Cutting a C₂₄H₁₆ hydrocarbon with five hexagons into fragments: lower bounds in the Hubbard model

The molecule is C₂₄H₁₆, with the SMILES C(C1=CC=CC=C1)=C1C=CC2=CC=CC3=CC4=CC=CC=C4C1=C23. Its 24 carbons, numbered in that order, have one π orbital each, and the 28 bonds are 1–2–…–7, 8–9–…–24, 1–8, 2–7, 8–23, 11–24, 15–24 and 17–22. The Hamiltonian is H = −t Σ hᵢⱼ + U Σ nᵢ↑nᵢ↓, where hᵢⱼ = Σσ (c†ᵢσ cⱼσ + h.c.) hops along a bond. Here t = 1 and U = 4, so energies are in units of t.

We bound E₀, the lowest energy of this finite lattice model with 24 π electrons, using interacting pieces of at most six atoms.

Bounds are rounded outwards (lower ones down, upper ones up), unless marked “about”. Gaps and percentages come from the printed numbers.

From above, the best determinant found, which breaks spin symmetry with |n↑ − n↓| up to 0.78, gives −12.911 and a matrix-product state of bond dimension 300 gives E₀ ≤ −15.662, with a hopping energy of −26.8. For a lower bound, put xᵢ = nᵢ − 1 and qᵢ = xᵢ²/2. Since Σxᵢ = 0, the on-site terms equal 4Σqᵢ. If H is cut into pieces, E₀ is at least the sum of their lowest eigenvalues, each taken over all electron numbers N and spins S (Anderson's bound).

Start with the stars (an atom and its neighbours). Each term is shared equally among those of the 24 pieces that contain it. Like pieces share a row.

piece | how many | N, S | energy ≥
−(1/2)(h₁₂ + h₂₃ + h₂₇) + (4/3)(q₁ + q₃ + q₇) + q₂ | 1 | 4, 1 | −1.0868
−(1/2)(h₁₂ + h₁₈) + (4/3)q₁ + q₂ + q₈ | 2 | 3, 1/2 | −0.8558
−(1/2)(h₁₈ + h₈₉ + h₈,₂₃) + (4/3)(q₁ + q₉) + q₈ + q₂₃ | 4 | 4, 1 | −1.1152
−(1/2)(h₂₃ + h₃₄) + q₂ + (4/3)(q₃ + q₄) | 8 | 3, 1/2 | −0.8247
−(1/2)(h₃₄ + h₄₅) + (4/3)(q₃ + q₄ + q₅) | 6 | 3, 1/2 | −0.7932
−(1/2)(h₈,₂₃ + h₂₂,₂₃ + h₂₃,₂₄) + q₈ + q₂₂ + q₂₃ + q₂₄ | 2 | 4, 1 | −1.1701
−(1/2)(h₁₇,₂₂ + h₂₁,₂₂ + h₂₂,₂₃) + q₁₇ + q₂₂ + q₂₃ + (4/3)q₂₁ | 1 | 4, 1 | −1.1430

So E₀ ≥ −1.0868 − 2×0.8558 − 4×1.1152 − 8×0.8247 − 6×0.7932 − 2×1.1701 − 1.1430 = −22.0992. The pieces' ground states disagree: ⟨h₂₁,₂₂⟩ is 0.99 in {17, 21, 22, 23} but 1.32 in {20, 21, 22} (the symmetry-averaged trial state has 0.89), and ⟨q₂₃⟩ is 0.089 in {11, 15, 23, 24} but 0.187 in {8, 22, 23, 24} (the trial state has 0.130). Moving a little of a term to the piece where it contributes the higher energy raises the sum.

The next table tunes the shares, then adds a free-electron piece that spans the whole graph (its minimum is −Σ|one-electron levels|), and then lets overlapping pieces trade terms Sᵢ·Sⱼ, xᵢxⱼ and longer hops that cancel in the sum. A linking piece is a bond that those rings miss, with its neighbours if that makes at most six.

pieces | how many | atoms in each | equal | tuned | free piece | trades | gap/hopping energy | seconds
bonds | 28 | 2 | −37.01 | −36.93 | −27.84 | −27.84 | 45% | 4.9
stars | 24 | 3–4 | −22.10 | −19.25 | −19.25 | −19.04 | 13% | 6.8
connected triples | 40 | 3 | −24.29 | −22.16 | −21.55 | −21.53 | 22% | 14
hexagons with linking pieces | 7 | 5–6 | −19.80 | −18.92 | −18.80 | −18.59 | 11% | 16
connected sets of four | 66 | 4 | −24.02 | −18.73 | −18.73 | −18.07 | 9.0% | 92
bonds with all their neighbours | 28 | 4–6 | −21.56 | −18.21 | −18.21 | −17.50 | 6.9% | 70

For the bonds with all their neighbours, the three steps remove 57%, 0% and 12% of the equal shares' gap. The connected sets of four end above the hexagons with linking pieces, although the latter have up to six atoms. Without the free piece, the tuned bonds do worse than simply dropping U, which gives about −33.27.

Here is a whole certificate on the hexagons with linking pieces, with the shares from the column “tuned” rounded. A piece's slack is its mean in the trial state less its bound.

piece | copies | N, S | energy ≥ | slack
−0.9h₁₂ − 0.1h₁₈ − 0.7(h₂₃ + h₂₇) + 2.1q₁ + 4.7q₂ + 0.3(q₃ + q₇) − 0.1q₈ | 1 | 4, 1 or 6, 1 | −1.520 | 0.265
−0.1h₁₂ − 0.9h₁₈ − 0.7h₈₉ − h₈,₂₃ + 1.9q₁ − 0.1q₂ + 4.2q₈ + 0.2q₉ + 0.5q₂₃ | 1 | 4, 1 or 6, 1 | −1.947 | 0.404
−0.3(h₂₃ + h₂₇) − (h₃₄ + h₄₅ + h₅₆ + h₆₇) − 0.6q₂ + 3.7(q₃ + q₇) + 4(q₄ + q₅ + q₆) | 1 | 5, 1/2 or 7, 1/2 | −2.852 | 0.110
−0.3h₈₉ − (h₉,₁₀ + h₁₀,₁₁) − 0.5h₁₁,₂₄ − 0.1h₂₃,₂₄ − 0.1q₈ + 3.8q₉ + 4q₁₀ + 2q₁₁ + 0.2q₂₃ + 0.9q₂₄ | 1 | 6, 0 | −1.915 | 0.386
−(h₁₁,₁₂ + h₁₂,₁₃ + h₁₃,₁₄ + h₁₄,₁₅) − 0.5(h₁₁,₂₄ + h₁₅,₂₄) + 2q₁₁ + 4(q₁₂ + q₁₃ + q₁₄) + 2.1q₁₅ + 1.2q₂₄ | 1 | 6, 0 | −3.418 | 0.591
−(h₁₅,₁₆ + h₁₆,₁₇ + h₂₂,₂₃) − 0.5h₁₅,₂₄ − 0.4h₁₇,₂₂ − 0.9h₂₃,₂₄ + 1.9(q₁₅ + q₁₇ + q₂₄) + 4q₁₆ + 2.1q₂₂ + 3.3q₂₃ | 1 | 6, 0 | −3.555 | 1.043
−(h₁₇,₁₈ + h₁₈,₁₉ + h₁₉,₂₀ + h₂₀,₂₁ + h₂₁,₂₂) − 0.6h₁₇,₂₂ + 2.1q₁₇ + 4(q₁₈ + q₁₉ + q₂₀ + q₂₁) + 1.9q₂₂ | 1 | 6, 0 | −3.772 | 0.518

So E₀ ≥ −1.520 − 1.947 − 2.852 − 1.915 − 3.418 − 3.555 − 3.772 = −18.979. The slacks add up to 3.317, which is this certificate's gap, and 31% of that lies in the piece on {15, 16, 17, 22, 23, 24}. The best entry in the table of all the cuts gives −17.50 ≤ E₀ ≤ −15.662.